The equation of state of the Hubbard model with exchange on the dimerized chain

Spin-½ electrons move on an infinite one-dimensional lattice with sites A and B in each cell. Each cell's bonds, with the far end's cell offset in brackets, are of two types:
  α (strong): A–B, with t = 1, J = 0.4
  β (weak): B–A(1), with t = 0.5, J = 0.1
Each site has two bonds.

  H = Σ_bonds [−t T_ij + J S_i·S_j] + Σ_sites U d_i,

with T_ij = Σ_σ (c†_iσ c_jσ + h.c.), n_i = n_i↑ + n_i↓, d_i = n_i↑ n_i↓ and S_i the spin at i. Here U = 4. Let e(n) be the ground-state energy per site at n electrons per site. What do bounds on it prove about the chemical potential, the charge gap at n = 1/2 and phase separation?

Bounds are rounded outwards (lower ones down, upper ones up), and the lines' intercepts down; a tiny safety margin can shift even round values. Percentages come from the printed numbers.

Lower bounds come from Anderson's argument. In a symmetry-averaged state equivalent terms have equal means, so one cell of H − μ Σ n_i has the same mean as any cluster operator h with the same total coefficient for each type of term. That mean is at least the lowest level of h over all particle numbers. All sites are equivalent. The coefficients are optimized on the sites A0 B0 A1 B1, and then on A0 B0 A1 B1 A2 B2 A3 B3, there with T_ij and S_i·S_j allowed on further pairs, in 7 s a point. Sites are named by position, so B1 is site B of cell 1. Upper bounds are from matrix-product states of bond dimension up to 56. The gap between the two is given relative to the energy that the upper bound gains over uncorrelated sites, filled at random so as to minimize just the on-site terms.

At n = 1/2, with sites numbered from 1 as listed, the coefficients on four sites, at μ = −0.33, round to
  h = −(T_12 + T_34)/2 − 0.5 T_23 + 0.4(S_1·S_2 + S_3·S_4)/2 + 0.1 S_2·S_3 + 1.93(d_1 + d_4)/2 + 6.07(d_2 + d_3)/2 + 0.1(n_1 + n_4)/2 + 0.56(n_2 + n_3)/2.
With 0, 1, 2, … electrons the lowest levels are about 0.00, −0.60, −0.977, −0.972, −0.74, 0.65, 2.11, 5.42, 9.32. The proved minimum gives e ≥ [−0.9773 − 0.33]/2 ≥ −0.6537.

The table's other lower bounds, including all those on 8 sites, come from separate certificates that are not shown. Unless stated otherwise, what follows uses the better lower bound in each row. Each certificate holds at every density, as a line of slope μ below e(n).
n | lower bound, 4 sites | lower bound, 8 sites | upper bound | uncorrelated sites | gap | the better bound's line
1/6 | −0.2501 | −0.2455 | −0.2418 | 0 | 1.5% | −0.0155 − 1.38n
1/4 | −0.3751 | −0.3587 | −0.3501 | 0 | 2.5% | −0.0482 − 1.242n
1/2 | −0.6537 | −0.6044 | −0.5916 | 0 | 2.2% | −0.3114 − 0.586n
3/4 | −0.6970 | −0.6647 | −0.6483 | 0 | 2.5% | −0.6977 + 0.044n
1 | −0.5941 | −0.5731 | −0.5727 | 0 | 0.070% | −2.5721 + 1.999n
7/6 | −0.0020 | 0.0250 | 0.0338 | 0.6667 | 1.4% | −4.2719 + 3.683n
5/4 | 0.3030 | 0.3353 | 0.3517 | 1.0000 | 2.5% | −4.5135 + 3.879n
Exactly, e(0) = 0 and e(2) = 4.

Since e is convex, its slopes on either side of n lie between those of any chords to a lower and a higher density. The best chords give:
  n = 1/6: μ ≥ (−0.2455 − 0)/(1/6) ≥ −1.48 and μ ≤ (−0.3501 + 0.2455)/(1/12) ≤ −1.25
  n = 1/4: μ ≥ (−0.3587 + 0.2418)/(1/12) ≥ −1.41 and μ ≤ (−0.5916 + 0.3587)/0.25 ≤ −0.93
  n = 1/2: μ ≥ (−0.6044 + 0.3501)/0.25 ≥ −1.02 and μ ≤ (−0.6483 + 0.6044)/0.25 ≤ −0.17
  n = 3/4: μ ≥ (−0.6647 + 0.5916)/0.25 ≥ −0.30 and μ ≤ (−0.5727 + 0.6647)/0.25 ≤ 0.37
  n = 1: μ ≥ (−0.5731 + 0.6483)/0.25 ≥ 0.30 and μ ≤ (0.0338 + 0.5731)/(1/6) ≤ 3.65
  n = 7/6: μ ≥ (0.0250 + 0.5727)/(1/6) ≥ 3.58 and μ ≤ (0.3517 − 0.0250)/(1/12) ≤ 3.93
  n = 5/4: μ ≥ (0.3353 + 0.5727)/0.25 ≥ 3.63 and μ ≤ (4 − 0.3353)/0.75 ≤ 4.89
The charge gap at n = 1/2, the jump of the slope, is at most −0.17 + 1.02 = 0.85. Chords cannot show that it is positive.

If two densities coexist, e is linear between them. That rules out these pairs, and any that enclose them:
  0 and 1/4: mixed with weights 1/3 and 2/3, they have energy at least −0.2392, but e(1/6) ≤ −0.2418;
  1/6 and 1/2: mixed with weights 3/4 and 1/4, they have energy at least −0.3353, but e(1/4) ≤ −0.3501;
  1/4 and 3/4: mixed with weights 1/2 and 1/2, they have energy at least −0.5117, but e(1/2) ≤ −0.5916;
  1/2 and 1: mixed with weights 1/2 and 1/2, they have energy at least −0.5888, but e(3/4) ≤ −0.6483;
  3/4 and 7/6: mixed with weights 2/5 and 3/5, they have energy at least −0.2509, but e(1) ≤ −0.5727;
  7/6 and 2: mixed with weights 9/10 and 1/10, they have energy at least 0.4225, but e(5/4) ≤ 0.3517.

At a given μ the density minimizes e − μn. A line a + sn and a trial value Φ of e − μn then require a + (s − μ)n ≤ Φ.
  At μ = −0.5 the state with n = 1/2 reaches −0.3416, so n ≥ (−0.3416 + 0.0482)/(−1.242 + 0.5) ≥ 0.39 and n ≤ (−0.3416 + 0.6977)/(0.044 + 0.5) ≤ 0.66.
  At μ = 0.5 the state with n = 1 reaches −1.0727, so n ≥ (−1.0727 + 0.6977)/(0.044 − 0.5) ≥ 0.82 and n ≤ (−1.0727 + 2.5721)/(1.999 − 0.5) ≤ 1.01.
  At μ = 2 the state with n = 1 reaches −2.5727, so n ≥ (−2.5727 + 0.6977)/(0.044 − 2) ≥ 0.95 and n ≤ (−2.5727 + 4.2719)/(3.683 − 2) ≤ 1.01.
  At μ = 3 the state with n = 1 reaches −3.5727, so n ≥ (−3.5727 + 2.5721)/(1.999 − 3) ≥ 0.99 and n ≤ (−3.5727 + 4.2719)/(3.683 − 3) ≤ 1.03.